Free energy of a sixteen-vertex model on the square lattice

Each edge of the infinite square lattice is empty (0) or carries a bond (1). A vertex has Boltzmann weight 3 with no bond; 2 with one bond or three bonds; and is otherwise forbidden. Bound κ = lim Z^(1/N), where Z sums these weights on a rectangle of N vertices, with the outgoing edges free. The free energy per vertex is −kT ln κ.

Bounds are rounded outwards (lower ones down, upper ones up), and the gaps between them come from the printed numbers.

Let λₙ and μₙ be the growth factors of Z per row on an open strip and on a cylinder, with rows of n vertices. Building Z column by column instead uses a matrix S that is symmetric, because the weights are mirror symmetric. Rayleigh's principle for S, with half of a strip as trial vector, gives κ^(n−m) ≥ λₙ/λₘ for even m < n, and tr Sⁿ gives κⁿ ≤ μₙ for even n (Calkin–Wilf).

Each growth factor is the top eigenvalue of a transfer matrix T, in which a row stands for the n edges that lead to the next. Rows equivalent under spatial symmetry form one class. Entry (i, j) sums the weights of all rows of class j that can follow one of class i. Rows that are forbidden, or that nothing can follow, are left out.

With no vertices a row is one free edge, so λ₀ = 2.
Strip of 1, on 0, 1: T = [7 4; 4 4], so λ₁ = (11 + √73)/2 ≈ 9.7720.
Strip of 2, on 00, 01, 11: T = [29 28 8; 14 22 8; 8 16 8] has the characteristic factor x² − 51x + 54, so λ₂ = (51 + 3√265)/2 ≈ 49.918.
Cylinder of 2, joined both ways round, on 00, 01, 11: T = [17 12 8; 6 16 0; 8 0 8] has the characteristic factor x³ − 41x² + 400x − 576, so μ₂ ≈ 26.951.
Strip of 3, on 000, 001, 010, 011, 101, 111: T = [115 116 58 56 28 16; 58 86 28 44 28 16; 58 56 40 56 16 16; 28 44 28 44 16 16; 28 56 16 32 28 16; 16 32 16 32 16 16] maps (42, 26, 24, 16, 16, 11) to (10758, 6672, 6180, 4128, 4152, 2832), so 10758/42 ≤ λ₃ ≤ 4152/16. Numerically, λ₃ ≈ 256.89.
Cylinder of 3, on 000, 001, 011, 111: T = [63 102 36 16; 34 48 48 0; 12 48 12 16; 16 0 48 0] maps (55, 31, 19, 13) to (7519, 4270, 2584, 1792), so 2584/19 ≤ μ₃ ≤ 1792/13. Numerically, μ₃ ≈ 137.05.
Strip of 4, on 0000, 0001, 0010, 0011, 0101, 0110, 0111, 1001, 1011, 1111: T = [461 460 460 232 232 116 112 116 112 32; 230 346 232 172 172 56 88 116 112 32; 230 232 292 172 136 80 112 56 88 32; 116 172 172 148 112 56 88 56 88 32; 116 172 136 112 112 56 88 56 88 32; 116 112 160 112 112 116 112 32 64 32; 56 88 112 88 88 56 88 32 64 32; 116 232 112 112 112 32 64 116 112 32; 56 112 88 88 88 32 64 56 88 32; 32 64 64 64 64 32 64 32 64 32] maps (42, 26, 24, 16, 15, 15, 10, 16, 10, 7) to (55614, 34476, 31812, 21240, 19800, 19332, 13152, 21384, 13224, 9024), so 19332/15 ≤ λ₄ ≤ 21384/16. Numerically, λ₄ ≈ 1323.4.
Cylinder of 4, on 0000, 0001, 0011, 0101, 0111, 1111: T = [257 504 272 136 96 32; 126 308 144 72 128 0; 68 144 164 64 48 32; 68 144 128 64 48 32; 24 128 48 24 128 0; 32 0 128 64 0 32] maps (34, 19, 12, 11, 7, 5) to (23906, 13552, 8216, 7784, 4984, 3488), so 8216/12 ≤ μ₄ ≤ 13552/19. Numerically, μ₄ ≈ 705.12.

Each eigenvalue lies between a Rayleigh quotient and the largest ratio (Tv)ᵢ/vᵢ of a positive vector (Collatz–Wielandt), and what follows uses those enclosures unrounded, or the exact values. The table takes the best m, and gives the least gap so far in ln κ over the estimated entropy, Δ ≈ 0.816 per vertex.
n | m | κ ≥ | κ ≤ | gap/Δ | time
1 | 0 | 4.8860 | – | – | <0.01 s
2 | 0 | 4.9959 | 5.1915 | 4.7% | <0.01 s
3 | 2 | 5.1461 | – | 1.1% | <0.01 s
4 | 2 | 5.1489 | 5.1531 | 0.10% | <0.01 s
5 | 4 | 5.15265 | – | 0.011% | <0.01 s
6 | 4 | 5.152717 | 5.152803 | 0.0020% | <0.01 s
7 | 6 | 5.1527960 | – | 0.00017% | <0.01 s
8 | 6 | 5.1527973 | 5.1527992 | 4.5×10⁻⁵% | <0.01 s
9 | 8 | 5.15279905 | – | 3.6×10⁻⁶% | <0.01 s
10 | 8 | 5.152799079 | 5.152799118 | 9.3×10⁻⁷% | 0.01 s

The trial vector may also weight the states 0, 1 along each side of the strip: (5, 3) lifts √(λ₂/λ₀) from 4.99590 to 5.15219, and (5, 3) lifts √(λ₄/λ₂) from 5.1489820 to 5.1527971.

Altogether 1.6395400775 ≤ ln κ ≤ 1.6395400851. With all weights raised to the powers 1 ∓ 0.0002, μ₁₀ gives κ ≤ 5.151950337 and κ ≤ 5.153648053. As ln κ is convex in that power, chords to κ ≥ 5.152799079 bound its slope, the mean log weight per vertex: 0.823641 ≤ ⟨ln w⟩ ≤ 0.823732. So the entropy has 0.815808 ≤ ln κ − ⟨ln w⟩ ≤ 0.815900.